A trapped atom with Weyl spin–orbit coupling

A spin-½ particle in three continuum dimensions has H = ½p² + ½r² + 1.5σ·p + 0.1σ·L, with Pauli matrices σ and ħ = m = 1. Enclose E, the third level of total angular momentum J = 3/2.

Bounds, including intermediate ones, are rounded outwards (lower ones down, upper ones up). Relative gaps and percentages come from the printed numbers.

The oscillator states (n, ℓ) in this sector have ℓ = 1 or 2, and energy 2n + ℓ + 3/2. On them σ·L = 1 and −3. The term in σ·p joins (n, 1) to (n, 2), with the squared element 2.25(n + 5/2), and (n, 2) to (n + 1, 1), with 2.25(n + 1). The sector is a chain with energies aᵢ and bonds bᵢ from i to i + 1:
i | n, ℓ | aᵢ | bᵢ²
0 | 0, 1 | 2.6 | 5.625
1 | 0, 2 | 3.2 | 2.25
2 | 1, 1 | 4.6 | 7.875
3 | 1, 2 | 5.2 | 4.5
4 | 2, 1 | 6.6 | 81/8
5 | 2, 2 | 7.2 | 6.75
6 | 3, 1 | 8.6 | 99/8
7 | 3, 2 | 9.2 | 9
8 | 4, 1 | 10.6 | 14.625
9 | 4, 2 | 11.2 | 11.25
10 | 5, 1 | 12.6 | 16.875
11 | 5, 2 | 13.2 | 13.5
12 | 6, 1 | 14.6 | 19.125
13 | 6, 2 | 15.2 | 15.75

Cutting the chain gives upper bounds. For lower bounds, Cauchy–Schwarz trades each bond b of the tail for shifts −w and −b²/w of its two sites. If the tail then stays above ε, there are at most as many levels below ε as negative pivots dᵢ = aᵢ − ε − bᵢ²/dᵢ₊₁.

Keep 6 sites, with w alternating between 2.7 and 3.3 from b₅ on. Site 6 becomes 8.6 − 3.3 − 6.75/2.7 ≥ 2.8, and site 7 becomes 9.2 − 2.7 − (99/8)/3.3 ≥ 2.7. Every two sites these rise by 1.2 and 1.3. At ε = 2.7:
  d₅ = 4.5 − 2.7 ≈ 1.80
  d₄ = 3.9 − (81/8)/1.80 ≈ −1.725
  d₃ = 2.5 + 4.5/1.725 ≈ 5.1087
  d₂ = 1.9 − 7.875/5.1087 ≈ 0.3585
  d₁ = 0.5 − 2.25/0.3585 ≈ −5.78
  d₀ = −0.1 + 5.625/5.78 ≈ 0.87
With two negative pivots, E ≥ 2.7. The plain cut at ε = 3.8 has
  d₅ = 3.4
  d₄ = 2.8 − (81/8)/3.40 ≈ −0.17794
  d₃ = 1.4 + 4.5/0.17794 ≈ 26.69
  d₂ = 0.8 − 7.875/26.69 ≈ 0.5049
  d₁ = −0.6 − 2.25/0.5049 ≈ −5.056
  d₀ = −1.2 + 5.625/5.056 ≈ −0.087
With three negative pivots, E ≤ 3.8.

Keep 12 sites, with w alternating between 1.4 and 1.8 from b₁₁ on. Site 12 becomes 14.6 − 1.8 − 13.5/1.4 ≥ 3.15714, and site 13 becomes 15.2 − 1.4 − 19.125/1.8 ≥ 3.17500. Every two sites these rise by 0.39 and 0.75. At ε = 2.95445:
  d₁₁ = 10.24555 − 1.4 ≈ 8.84555
  d₁₀ = 9.64555 − 16.875/8.84555 ≈ 7.7378111
  d₉ = 8.24555 − 11.25/7.7378111 ≈ 6.7916505
  d₈ = 7.64555 − 14.625/6.7916505 ≈ 5.492171
  d₇ = 6.24555 − 9/5.492171 ≈ 4.606854
  d₆ = 5.64555 − (99/8)/4.606854 ≈ 2.959335
  d₅ = 4.24555 − 6.75/2.959335 ≈ 1.964632
  d₄ = 3.64555 − (81/8)/1.964632 ≈ −1.508087
  d₃ = 2.24555 + 4.5/1.508087 ≈ 5.22946
  d₂ = 1.64555 − 7.875/5.22946 ≈ 0.13966
  d₁ = 0.24555 − 2.25/0.13966 ≈ −15.865
  d₀ = −0.35445 + 5.625/15.865 ≈ 0.00010
With two negative pivots, E ≥ 2.95445. The plain cut at ε = 2.95497 has
  d₁₁ = 10.24503
  d₁₀ = 9.64503 − 16.875/10.24503 ≈ 7.99788987
  d₉ = 8.24503 − 11.25/7.99788987 ≈ 6.83840898
  d₈ = 7.64503 − 14.625/6.83840898 ≈ 5.50637464
  d₇ = 6.24503 − 9/5.50637464 ≈ 4.6105608
  d₆ = 5.64503 − (99/8)/4.6105608 ≈ 2.9609747
  d₅ = 4.24503 − 6.75/2.9609747 ≈ 1.9653753
  d₄ = 3.64503 − (81/8)/1.9653753 ≈ −1.506658
  d₃ = 2.24503 + 4.5/1.506658 ≈ 5.231773
  d₂ = 1.64503 − 7.875/5.231773 ≈ 0.139804
  d₁ = 0.24503 − 2.25/0.139804 ≈ −15.8489
  d₀ = −0.35497 + 5.625/15.8489 ≈ −0.000056
With three negative pivots, E ≤ 2.95497.

In exact arithmetic, with gaps relative to the oscillator energy 1:
sites | first w | lower | upper | relative gap | seconds
3 | 3.3 | 0.9 | 6.2 | 5.3 | 0.02
4 | 2.2 | 1.5 | 5.3 | 3.8 | 0.03
5 | 3.6 | 2.0 | 5.0 | 3.0 | 0.03
6 | 2.7 | 2.7 | 3.8 | 1.1 | 0.04
8 | 1.7 | 2.94 | 3.10 | 0.16 | 0.04
10 | 1.5 | 2.953 | 2.967 | 0.014 | 0.04
12 | 1.4 | 2.95445 | 2.95497 | 5.2e-4 | 0.04
15 | 1.7 | 2.9544724 | 2.9544740 | 1.6e-6 | 0.04
18 | 1.3 | 2.9544724592 | 2.9544724608 | 1.6e-9 | 0.04

The eigenstate's weights on sites 0 to 11 are about 0.0663, 0.0015, 0.1709, 0.0492, 0.0974, 0.2554, 0.1969, 0.1148, 0.0342, 0.0109, 0.0020 and 4.4e-4 (uncertified). Second-order perturbation theory from site 2 gives 4.6 + 2.25/1.4 − 7.875/0.6 ≈ −6.918, which is below the best lower bound by 987% of 1.

The lowest level at four values of J:
J | without σ·p | lower | upper
1/2 | 1.5 | −0.40844 | −0.40843
3/2 | 2.6 | 0.09532 | 0.09533
5/2 | 3.7 | 0.68253 | 0.68254
7/2 | 4.8 | 1.32004 | 1.32005
Of these, J = 1/2 is the lowest.